The equation of state of the Kondo–Hubbard model on the zigzag ladder

Spin-½ electrons move on an infinite one-dimensional lattice. Each site i also has a localized spin ½, labelled i′. The bonds are of two types:
  α (first neighbours): j–(j+1), with t = 1
  β (second neighbours): j–(j+2), with t = 0.8
Each site has four bonds.

  H = −Σ_bonds t T_ij + Σ_sites [U d_i + J_K S_i·S_i′],

with T_ij = Σ_σ (c†_iσ c_jσ + h.c.), n_i = n_i↑ + n_i↓, d_i = n_i↑ n_i↓ and S_i the spin at i. Here U = 2 and J_K = −2. Let e(n) be the ground-state energy per site at n electrons per site. What do bounds on it prove about the chemical potential, the charge gap at n = 1 and phase separation?

Bounds are rounded outwards (lower ones down, upper ones up), and the lines' intercepts down; a tiny safety margin can shift even round values. Percentages come from the printed numbers.

Lower bounds come from Anderson's argument. In a symmetry-averaged state equivalent terms have equal means, so one cell of H − μ Σ n_i has the same mean as any cluster operator h with the same total coefficient for each type of term. That mean is at least the lowest level of h over all particle numbers. The coefficients are optimized on the sites 0 1 2, and then on 0 1 2 3 4, there with T_ij and S_i·S_j allowed on further pairs, in 3 s a point. Upper bounds are from matrix-product states of bond dimension up to 56. The gap between the two is given relative to the energy that the upper bound gains over uncorrelated sites, filled at random so as to minimize just the on-site terms.

At n = 1, with sites numbered from 1 as listed, the coefficients on three sites, at μ = 2.25, round to
  h = −(T_12 + T_23)/2 − 0.8 T_13 − 2(S_1·S_1′ + S_3·S_3′)/2 + 1.99(d_1 + d_3)/2 + 0.01 d_2 − 1.98(n_1 + n_3)/2 − 0.27 n_2.
With 0, 1, 2, … electrons the lowest levels are about 0.00, −2.29, −3.973, −3.972, −3.973, −3.56, −2.50. The proved minimum gives e ≥ −3.9733 + 2.25 ≥ −1.724. A separate certificate, not shown, has less rounded coefficients, and its own minimum over all particle numbers gives −1.723.

The table's other lower bounds, including all those on 5 sites, come from separate certificates that are not shown. Unless stated otherwise, what follows uses the better lower bound in each row. Each certificate holds at every density, as a line of slope μ below e(n).
n | lower bound, 3 sites | lower bound, 5 sites | upper bound | uncorrelated sites | gap | the better bound's line
1/3 | −1.367 | −1.228 | −1.099 | −0.167 | 14% | −0.212 − 3.048n
1/2 | −1.826 | −1.549 | −1.392 | −0.250 | 14% | −1.073 − 0.952n
2/3 | −2.282 | −1.637 | −1.482 | −0.333 | 13% | −1.579 − 0.088n
1 | −1.723 | −1.371 | −1.188 | −0.500 | 27% | −2.717 + 1.346n
4/3 | −0.867 | −0.643 | −0.496 | 0.333 | 18% | −4.817 + 3.13n
3/2 | −0.207 | −0.100 | 0.033 | 0.750 | 19% | −5.107 + 3.338n
5/3 | 0.528 | 0.529 | 0.617 | 1.167 | 16% | −6.825 + 4.412n
Exactly, e(0) = 0 and e(2) = 2.

Since e is convex, its slopes on either side of n lie between those of any chords to a lower and a higher density. The best chords give:
  n = 1/3: μ ≥ (−1.228 − 0)/(1/3) ≥ −3.69 and μ ≤ (−1.392 + 1.228)/(1/6) ≤ −0.98
  n = 1/2: μ ≥ (−1.549 + 1.099)/(1/6) ≥ −2.70 and μ ≤ (−1.482 + 1.549)/(1/6) ≤ 0.41
  n = 2/3: μ ≥ (−1.637 + 1.392)/(1/6) ≥ −1.47 and μ ≤ (−1.188 + 1.637)/(1/3) ≤ 1.35
  n = 1: μ ≥ (−1.371 + 1.482)/(1/3) ≥ 0.33 and μ ≤ (−0.496 + 1.371)/(1/3) ≤ 2.63
  n = 4/3: μ ≥ (−0.643 + 1.188)/(1/3) ≥ 1.63 and μ ≤ (0.617 + 0.643)/(1/3) ≤ 3.78
  n = 3/2: μ ≥ (−0.100 + 0.496)/(1/6) ≥ 2.37 and μ ≤ (2 + 0.100)/0.5 ≤ 4.20
  n = 5/3: μ ≥ (0.529 + 0.496)/(1/3) ≥ 3.07 and μ ≤ (2 − 0.529)/(1/3) ≤ 4.42
The charge gap at n = 1, the jump of the slope, is at most 2.63 − 0.33 = 2.3. Chords cannot show that it is positive.

If two densities coexist, e is linear between them. That rules out these pairs, and any that enclose them:
  0 and 1/2: mixed with weights 1/3 and 2/3, they have energy at least −1.033, but e(1/3) ≤ −1.099;
  1/3 and 1: mixed with weights 1/2 and 1/2, they have energy at least −1.300, but e(2/3) ≤ −1.482;
  2/3 and 4/3: mixed with weights 1/2 and 1/2, they have energy at least −1.140, but e(1) ≤ −1.188;
  1 and 5/3: mixed with weights 1/2 and 1/2, they have energy at least −0.421, but e(4/3) ≤ −0.496;
  4/3 and 2: mixed with weights 1/2 and 1/2, they have energy at least 0.678, but e(5/3) ≤ 0.617.

At a given μ the density minimizes e − μn. A line a + sn and a trial value Φ of e − μn then require a + (s − μ)n ≤ Φ.
  At μ = −1.5 the state with n = 1/2 reaches −0.642, so n ≥ (−0.642 + 0.212)/(−3.048 + 1.5) ≥ 0.27 and n ≤ (−0.642 + 1.579)/(−0.088 + 1.5) ≤ 0.67.
  At μ = 0 the state with n = 2/3 reaches −1.482, so n ≥ (−1.482 + 1.073)/(−0.952) ≥ 0.42 and n ≤ (−1.482 + 2.717)/1.346 ≤ 0.92.
  At μ = 1.5 the state with n = 1 reaches −2.688, so n ≥ (−2.688 + 1.579)/(−0.088 − 1.5) ≥ 0.69 and n ≤ (−2.688 + 4.817)/(3.13 − 1.5) ≤ 1.31.
  At μ = 3 the state with n = 4/3 reaches −4.496, so n ≥ (−4.496 + 2.717)/(1.346 − 3) ≥ 1.07 and n ≤ (−4.496 + 6.825)/(4.412 − 3) ≤ 1.65.